Six particles with anharmonic springs in two dimensions: the lowest level of each permutation symmetry

Six particles of equal mass move in the two-dimensional continuum at zero total momentum, with H = Σpᵢ²/2m + Σv(rᵢⱼ) over 15 pairs and v(r) = r² + 0.1 r⁴. Units are ħ = m = 1. Functions of their positions are sorted by Young diagrams, from the symmetric [6] to the antisymmetric [1,1,1,1,1,1]. Bound the bottom E of the spectrum for each diagram. Which orderings follow?

Bounds and ranges are rounded outwards (lower ends down, upper ends up). Gaps come from the printed numbers.

Pairs. At zero total momentum H is the sum over pairs of ap² + v with a = 2/6 (Hall–Post), so an even pair is above that operator's lowest even level, and an odd pair above its lowest odd one. These are at least 1.214 and 2.481. On average, even pairs outnumber odd ones by the diagram's content, Σ(column − row).
Stars. H is also half the sum, over each choice of a central particle, of the others moving independently around it in ap² + v with a = 1/5 (Lévy-Leblond). They must fill its levels as if each column of the diagram were one kind of fermion. Let Fₙ be the sum of the lowest n states; labels such as 1p count the levels within a partial wave. A column of length n then contributes [(6 − n)Fₙ + nFₙ₋₁]/2. The lowest states are at or above 0.931 (1s), 1.895 (1p ×2) and 2.889 (1d ×2).
diagram | content | even, odd pairs | pairs: E ≥
[6] | 15 | 15, 0 | 18.21
[5,1] | 9 | 12, 3 | 22.01
[4,2] | 5 | 10, 5 | 24.54
[4,1,1] | 3 | 9, 6 | 25.81
[3,3] | 3 | 9, 6 | 25.81
[3,2,1] | 0 | 7.5, 7.5 | 27.71
[3,1,1,1] | −3 | 6, 9 | 29.61
[2,2,2] | −3 | 6, 9 | 29.61
[2,2,1,1] | −5 | 5, 10 | 30.88
[2,1,1,1,1] | −9 | 3, 12 | 33.41
[1,1,1,1,1,1] | −15 | 0, 15 | 37.21
Stars beat pairs for none of these; for [1,1,1,1,1,1] they give 3 F₅ ≥ 31.49.

Upper bounds come from one determinant for each column, a product that has exactly that symmetry because the columns fill nested sets of oscillator orbitals, the lowest being exp(−r²/2s), filled in the order x, y, xx, xy, …. With Q quanta, their internal kinetic energy is (Q + 5)/2s, and their potential energy is a sum of Talmi integrals Iₖ, the means of v in the densities r²ᵏ exp(−r²/2s). As v is convex in r², any tangent α + λr² lies below it, and that solvable problem bounds E from the same side (envelope theory). The gap to the best lower bound is relative to the trial state's kinetic energy.
diagram | Q | ⟨V⟩ | s | E ≤ | envelope: E ≥ | gap
[6] | 0 | 15I₀ | 0.262 | 18.23 | 17.79 | 0.21%
[5,1] | 1 | 12I₀ + 3I₁ | 0.259 | 22.04 | 21.46 | 0.26%
[4,2] | 2 | (39/4)I₀ + (9/2)I₁ + (3/4)I₂ | 0.256 | 25.88 | 25.16 | 5.3%
[4,1,1] | 2 | 9I₀ + 6I₁ | 0.257 | 25.84 | 25.16 | 0.22%
[3,3] | 3 | (33/4)I₀ + (9/2)I₁ + (9/4)I₂ | 0.253 | 29.76 | 28.89 | 5.5%
[3,2,1] | 3 | 7I₀ + 7I₁ + I₂ | 0.254 | 29.70 | 28.89 | 5.1%
[3,1,1,1] | 4 | (23/4)I₀ + (35/4)I₁ − (7/4)I₂ + (9/4)I₃ | 0.251 | 33.70 | 32.65 | 5.9%
[2,2,2] | 4 | 5I₀ + 8I₁ + 2I₂ | 0.253 | 33.55 | 32.65 | 5.1%
[2,2,1,1] | 5 | (69/16)I₀ + (153/16)I₁ − (33/16)I₂ + (51/16)I₃ | 0.249 | 37.63 | 36.45 | 5.9%
[2,1,1,1,1] | 6 | (21/8)I₀ + (93/8)I₁ − (33/8)I₂ + (39/8)I₃ | 0.247 | 41.58 | 40.27 | 5.9%
[1,1,1,1,1,1] | 8 | 15I₁ − 9I₂ + 9I₃ | 0.244 | 49.53 | 48.01 | 5.7%

What follows. The bounds order 52 of the 55 pairs of diagrams, through chains of these steps: [6] is below [5,1]; [5,1] is below [4,2] and [4,1,1]; [4,2] and [4,1,1] are below [3,3] and [3,2,1]; [3,3] and [3,2,1] are below [3,1,1,1] and [2,2,2]; [3,1,1,1] and [2,2,2] are below [2,2,1,1]; [2,2,1,1] is below [2,1,1,1,1]; and more. Among them is [4,1,1] < [3,3], where neither diagram comes from the other by moving boxes downwards. The step from [6] to [5,1] costs between 3.780 and 3.830.